An interlayer exciton above a metal gate in a magnetic field

The carriers' planes are d = 0.25 apart, and the nearer is 5 from the gate, so v = 1/√(r² + 0.0625) − 1/√(r² + 105.0625). In excitonic units the relative motion in the continuum plane has H = −½∇² + V, with V = −v + 0.005r² for equal masses and zero pseudomomentum in a field B = 0.2. Enclose E, the lowest level with angular momentum m = 0.

Bounds are rounded outwards (lower ones down, upper ones up), and coefficients so as to raise the parabola. Gaps and percentages come from the printed numbers.

Near 0, v ≈ 160/41, and far out v ≈ 52.5/r³. Since V ≥ −1/r, the Coulomb level with no nodes, n = 1/2, gives E ≥ −1²/(2·0.5²) = −2. V is concave in r², so it lies below the parabola −1.21 + 0.3529r² that touches at r = 1.1. Its frequency is ω = √0.7058, so E ≤ −1.21 + ω ≤ −0.369.

The positive function ψ = (r + 0.28)^(0.42) exp(−1.5r) has
  Hψ/ψ = V − 1.125 + 1.38/(r + 0.28) + 0.1218/(r + 0.28)².
Interval arithmetic shows that this exceeds −0.89 everywhere, so by Barta's theorem E does too.
Some values, each from the unrounded v:
r | r·v | V | parabola | Hψ/ψ
0.03 | 0.116 | −3.87 | −1.21 | 0.720
0.09 | 0.330 | −3.67 | −1.21 | −0.172
0.2 | 0.605 | −3.03 | −1.20 | −0.747
0.4 | 0.809 | −2.02 | −1.15 | −0.854
0.7 | 0.874 | −1.25 | −1.04 | −0.836
0.9 | 0.876 | −0.969 | −0.924 | −0.837
1 | 0.873 | −0.868 | −0.857 | −0.841
2 | 0.801 | −0.380 | 0.202 | −0.877
4 | 0.635 | −0.0786 | 4.44 | −0.875

Temple's E ≥ ⟨H⟩ − variance/(ρ − ⟨H⟩) needs a floor ρ under all but one level of m = 0. Counting nodes in a staircase below V gives ρ = 0.006. The trial φ = (1 + 1.9r)exp(−1.9r) has Hφ = (3.61 − 3.4295r)exp(−1.9r) + Vφ, so ⟨H⟩ ≈ 0.602 − 1.420 + 0.005 = −0.813, the first term being kinetic, with variance 0.00995. Subtracting 0.00995/0.819 gives E ≥ −0.826.

Lehmann's and Ritz's bounds from (1 + αr)exp(−αr), with a geometric sequence of α chosen afresh in each row. The moments (uncertified) are Ritz's, and the variance is that of the mixture with the highest Temple bound. Gaps are relative to the last ⟨v⟩.
functions | first α | ratio | ⟨r⟩ | ⟨v⟩ | variance | lower | upper | gap/⟨v⟩ | seconds, given the α
1 | 1.9 | – | 0.819 | 1.42 | 0.010 | −0.826 | −0.813 | 0.0096 | 0.02
2 | 1.4 | 1.5 | 0.888 | 1.35 | 0.0035 | −0.8227 | −0.8191 | 0.0027 | 0.02
3 | 1.7 | 2 | 0.878 | 1.36 | 0.0011 | −0.8202 | −0.8191 | 8.1e-4 | 0.1
5 | 0.9 | 2 | 0.891 | 1.35 | 0.0017 | −0.81956 | −0.81931 | 1.9e-4 | 0.03
8 | 1 | 1.5 | 0.893 | 1.35 | 3.9e-6 | −0.81950617 | −0.81950596 | 1.6e-7 | 0.04

So −0.81950617 ≤ E ≤ −0.81950596. Half of the variance comes from r < 1.5 with one function, and from r < 3.7 with 8. Relative to ⟨v⟩, the earlier lower bounds fall short of the best upper one by 87% (Coulomb) and 5.2% (Barta).

Some low levels:
m, level | parabola | lower | upper
0, 1 | −0.369 | −0.8196 | −0.8195
1, 1 | 0.0281 | −0.0723 | −0.0722
0, 2 | 0.1904 | 0.0128 | 0.0129
2, 1 | 0.1904 | 0.1533 | 0.1534
1, 2 | 0.3187 | 0.2151 | 0.2152
0, 3 | 0.4355 | 0.2869 | 0.2870
So 2p lies at least 0.085 below 2s.